Proving Temple's hypothesis for ¹A₁′, ³A₂″ and ³E′ in two electrons on five charges 1/2 (trigonal bipyramid, R = 3 bohr)

Two electrons move in the continuum around fixed point charges: X(1) and X(2) are the poles of a trigonal bipyramid with every edge R, and X(3), X(4) and X(5) go round its equator, where R = 3. In atomic units Ĥ = h₁ + h₂ + 1/r₁₂, with h = −∇²/2 − (1/2)/r_X(1) − (1/2)/r_X(2) − (1/2)/r_X(3) − (1/2)/r_X(4) − (1/2)/r_X(5). Energies omit the Coulomb energy among the centres, 9·(1/4)/3 + (1/4)/4.899 ≈ 0.801. The point group is D3h, with X(1) at (0, 0, 2.45) and X(3) at (1.73, 0, 0) and the others placed by symmetry. In each of the sectors ¹A₁′ (totally symmetric), ³A₂″ (transforming like z) and ³E′ (transforming like x), the levels are E₀ ≤ E₁ ≤ …, with each multiplet counted once. How much repulsion must a bound on E₁ keep for Temple's inequality to bound E₀?

Bounds are rounded outwards (lower ones and ρ down, upper ones up). Gaps and widths come from the printed numbers, and the gaps are rounded up.

For a normalized ψ of K symmetrized correlated Gaussians, λ = ⟨Ĥ⟩ is an upper bound and r = (Ĥ − λ)ψ is the residual. If λ < ρ ≤ E₁, then (Ĥ − E₀)(Ĥ − ρ) ≥ 0, which gives Temple's E₀ ≥ λ − ‖r‖²/(ρ − λ). Even with half its kinetic energy, h is certified to stay above −1.06. So with T the electrons' kinetic energy and any s > 0, Ĥ + c ≥ (T + s)/2 for c = 2.12 + s/2. Dividing the product by Ĥ + c discounts the residual's short wavelengths, and gives the weighted bound E₀ ≥ λ − μ(ρ + c)/(ρ − λ) for a certified μ ≥ 2⟨r|(T + s)⁻¹|r⟩. Both norms are rounded up far enough to cover the rounding of λ.

The states of h below −0.156 are counted by the eigenvalues above 1 of its Birman–Schwinger kernel. Expanding that in 1425 Sturmians, with a bound on the rest, shows that eigenvalue number 30 is at most 0.939, so there are only 29: 6×a₁′ + 4×a₂″ + 6×e′ + 3×e″ + a₂′. Gaussian orbitals |i⟩ approximate those, and 2×a₁′ + e″ + e′ more allow for correlation. Bounds on their residuals prove h ≥ Σ eᵢ|i⟩⟨i| − 0.156(1 − P), where P projects on all 35. These are the main ones used below, with their radius about the centre of charge, their mean inverse distance from each kind of centre (which shows where they sit) and their e:

orbital | √⟨r²⟩ | ⟨1/r_X(1)⟩ | ⟨1/r_X(3)⟩ | e
1a₁′ | 2.22 | 0.40 | 0.49 | −0.8874
1a₂″ | 3.13 | 0.48 | 0.33 | −0.6201
1e′ | 3.08 | 0.30 | 0.43 | −0.5729
2a₁′ | 4.28 | 0.36 | 0.29 | −0.4205
3a₁′ | 4.8 | 0.27 | 0.25 | −0.3718
2e′ | 5.0 | 0.21 | 0.26 | −0.3223
2a₂″ | 6.7 | 0.21 | 0.18 | −0.2875
3e′ | 6.7 | 0.17 | 0.21 | −0.2787
4a₁′ | 8.7 | 0.16 | 0.16 | −0.2218
3a₂″ | 7.1 | 0.18 | 0.17 | −0.2049
5a₁′ | 8.9 | 0.16 | 0.15 | −0.2034
4e′ | 7.5 | 0.17 | 0.16 | −0.1993
5e′ | 9.6 | 0.13 | 0.15 | −0.1848
4a₂″ | 12 | 0.13 | 0.11 | −0.1681
6e′ | 12 | 0.11 | 0.12 | −0.1653

Without repulsion a configuration has its bare energy, the sum of its e. A state with an electron outside P is only known to lie above −0.8874 − 0.156 = −1.0434, a ceiling on every bound from these orbitals. Bazley's projection restores part of the repulsion: by Cauchy–Schwarz, 1/r₁₂ is at least the operator that is (Q r₁₂ Q)⁻¹ on a set Q of configurations and 0 elsewhere, so that replacement lowers every level. A bound is set either by an eigenvalue of the matrix inside Q or by something left outside. Q starts from the lowest two configurations. Each later step adds the lowest one outside if that holds the bound down, and otherwise the one that gains most at that step. The first few give a certificate: with their bare energies D on a diagonal and a rounded matrix M ≥ Q r₁₂ Q, completing squares in D + M⁻¹ − x leaves as many negative ones as there are eigenvalues below x. That is done with the exact M⁻¹ and shown rounded, without terms under 0.0005, and rounding M and x can leave it a little below the table's row for the same configurations. The conclusions use each table's last row, and not these short certificates. Each table also shows how far below λ the two bounds on E₀ fall with that ρ, rounded up.

¹A₁′ has 8·9/2 (a₁′⊗a₁′) + 4·5/2 (a₂″⊗a₂″) + 7·8/2 (e′⊗e′) + 4·5/2 (e″⊗e″) + 1·2/2 (a₂′⊗a₂′) = 85 configurations. With K = 128 (140 s), λ = −1.39702023, ‖r‖² = 0.00146, s = 0.5, c = 2.37 and μ = 1.41×10⁻⁶.

added to Q | its bare energy | ρ set by | ρ | ρ − λ | Temple gap | weighted gap
nothing |  | 1a₁′ 2a₁′ | −1.308 | 0.08902023 | 0.0165 | 0.00001683
(1a₁′)² | −0.8874 − 0.8874 = −1.7748 | 1a₁′ 2a₁′ | −1.308 | 0.08902023 | 0.0165 | 0.00001683
1a₁′ 2a₁′ | −0.8874 − 0.4205 = −1.3079 | 1a₁′ 3a₁′ | −1.260 | 0.13702023 | 0.0107 | 0.00001143
1a₁′ 3a₁′ | −0.8874 − 0.3718 = −1.2592 | (1a₂″)² | −1.241 | 0.15602023 | 0.00936 | 0.00001021
(1a₂″)² | −0.6201 − 0.6201 = −1.2402 | (1e′)² | −1.146 | 0.25102023 | 0.00582 | 0.00000688
(1e′)² | −0.5729 − 0.5729 = −1.1458 | 1a₁′ 4a₁′ | −1.110 | 0.28702023 | 0.00509 | 0.00000619
1a₁′ 4a₁′ | −0.8874 − 0.2218 = −1.1092 | 1a₁′ 5a₁′ | −1.091 | 0.30602023 | 0.00478 | 0.00000590
all 85 |  | Q's matrix | −1.073 | 0.32402023 | 0.00451 | 0.00000565

Dropping the repulsion already gives ρ > λ. For the first three, with x = −1.07:

rows of M | rows of M⁻¹, to four decimals | diagonal of D + M⁻¹ − x
2.90  −0.60  −0.48 | 0.3597  0.0468  0.0317 | −0.3451
−0.60  4.37  0.36 | 0.0468  0.2363  −0.0127 | −0.0016
−0.48  0.36  4.92 | 0.0317  −0.0127  0.2073 | 0.0181

The quadratic form is about −0.345(v₁ − 0.136v₂ − 0.092v₃)² + 0.0210(v₃ − 0.402v₂)² + 0.0014v₂². Outside Q nothing is below (1a₂″)² at −1.2402, so E₁ ≥ −1.2402.

³A₂″ has 8·4 (a₁′⊗a₂″) + 7·4 (e′⊗e″) = 60 configurations. With K = 64 (43 s), λ = −1.2458544, ‖r‖² = 0.00285, s = 0.5, c = 2.37 and μ = 9.96×10⁻⁶.

added to Q | its bare energy | ρ set by | ρ | ρ − λ | Temple gap | weighted gap
nothing |  | 1a₁′ 2a₂″ | −1.175 | 0.0708544 | 0.0403 | 0.0001680
1a₁′ 1a₂″ | −0.8874 − 0.6201 = −1.5075 | 1a₁′ 2a₂″ | −1.175 | 0.0708544 | 0.0403 | 0.0001680
1a₁′ 2a₂″ | −0.8874 − 0.2875 = −1.1749 | 1a₁′ 3a₂″ | −1.093 | 0.1528544 | 0.0187 | 0.0000833
1a₁′ 3a₂″ | −0.8874 − 0.2049 = −1.0923 | 1a₁′ 4a₂″ | −1.056 | 0.1898544 | 0.0151 | 0.0000690
1a₁′ 4a₂″ | −0.8874 − 0.1681 = −1.0555 | ceiling | −1.044 | 0.2018544 | 0.0142 | 0.0000655

Dropping the repulsion already gives ρ > λ. For the first three, with x = −1.021:

rows of M | rows of M⁻¹, to four decimals | diagonal of D + M⁻¹ − x
4.07  −0.63  −0.06 | 0.2494  0.0237  0.0021 | −0.2371
−0.63  6.64  0.00 | 0.0237  0.1528  0.0002 | −0.0011
−0.06  0.00  6.99 | 0.0021  0.0002  0.1431 | 0.0718

The quadratic form is about −0.237(v₁ − 0.100v₂ − 0.009v₃)² + 0.0718(v₃ + 0.006v₂)² + 0.0013v₂². Outside Q nothing is below 1a₁′ 4a₂″ at −1.0555, so E₁ ≥ −1.0555.

³E′ has 8·7 (a₁′⊗e′) + 4·4 (a₂″⊗e″) + 7·6/2 (e′⊗e′) + 7·1 (e′⊗a₂′) + 4·3/2 (e″⊗e″) = 106 configurations. With K = 64 (43 s), λ = −1.191758, ‖r‖² = 0.00350, s = 0.5, c = 2.37 and μ = 2.05×10⁻⁵.

added to Q | its bare energy | ρ set by | ρ | ρ − λ | Temple gap | weighted gap
nothing |  | 1a₁′ 2e′ | −1.210 | −0.018242 | no bound | no bound
1a₁′ 1e′ | −0.8874 − 0.5729 = −1.4603 | Q's matrix | −1.208 | −0.016242 | no bound | no bound
1a₁′ 2e′ | −0.8874 − 0.3223 = −1.2097 | 1a₁′ 3e′ | −1.167 | 0.024758 | 0.142 | 0.000997
1a₁′ 3e′ | −0.8874 − 0.2787 = −1.1661 | 1a₁′ 4e′ | −1.087 | 0.104758 | 0.0335 | 0.000252
1a₁′ 4e′ | −0.8874 − 0.1993 = −1.0867 | 1a₁′ 5e′ | −1.073 | 0.118758 | 0.0295 | 0.000224
1a₁′ 5e′ | −0.8874 − 0.1848 = −1.0722 | 1a₁′ 6e′ | −1.053 | 0.138758 | 0.0253 | 0.000195
1a₁′ 6e′ | −0.8874 − 0.1653 = −1.0527 | ceiling | −1.044 | 0.147758 | 0.0237 | 0.000184

In this order it takes two configurations to lift ρ above λ. For the first three, with x = −1.016:

rows of M | rows of M⁻¹, to four decimals | diagonal of D + M⁻¹ − x
3.96  −0.16  −0.67 | 0.2572  0.0071  0.0257 | −0.1871
−0.16  5.10  0.19 | 0.0071  0.1965  −0.0049 | 0.0028
−0.67  0.19  6.64 | 0.0257  −0.0049  0.1533 | 0.0032

The quadratic form is about −0.187(v₁ − 0.038v₂ − 0.138v₃)² + 0.0068(v₃ − 0.579v₂)² + 0.0008v₂². Outside Q nothing is below 1a₁′ 4e′ at −1.0867, so E₁ ≥ −1.0867.

Below, E₀ is enclosed by λ and the smallest gap. Separate Ritz calculations bound E₁ from above. The width of E₀'s enclosure is given relative to the ionization energy (the ion's ground energy, from a separate trial function, less this level's upper bound: −0.887 + 1.397 = 0.510 for ¹A₁′, −0.887 + 1.245 = 0.358 for ³A₂″, −0.887 + 1.191 = 0.304 for ³E′).

sector | leading configurations of E₀ → E₁ (uncertified) | E₀ | width | E₁ | E₁ − E₀
¹A₁′ | (1a₁′)² (90%) → 1a₁′ 2a₁′ (65%) | [−1.39702588, −1.39702023] | 0.0011% | [−1.073, −1.063] | [0.324, 0.335]
³A₂″ | 1a₁′ 1a₂″ (95%) → not identified | [−1.2459199, −1.2458544] | 0.018% | [−1.044, −1.017] | [0.201, 0.229]
³E′ | 1a₁′ 1e′ (94%) → not identified | [−1.191942, −1.191758] | 0.061% | [−1.044, −1.015] | [0.147, 0.177]

The second Ritz value of ψ's Gaussians, −1.053 in ¹A₁′, −1.007 in ³A₂″ and −1.000 in ³E′, is above E₁ and would be a false ρ. The lowest triplet is ³A₂″, as the same methods give ³E′ ≥ −1.191942, ³A₁′ ≥ −1.0902 and at least −1.0434 in every other sector.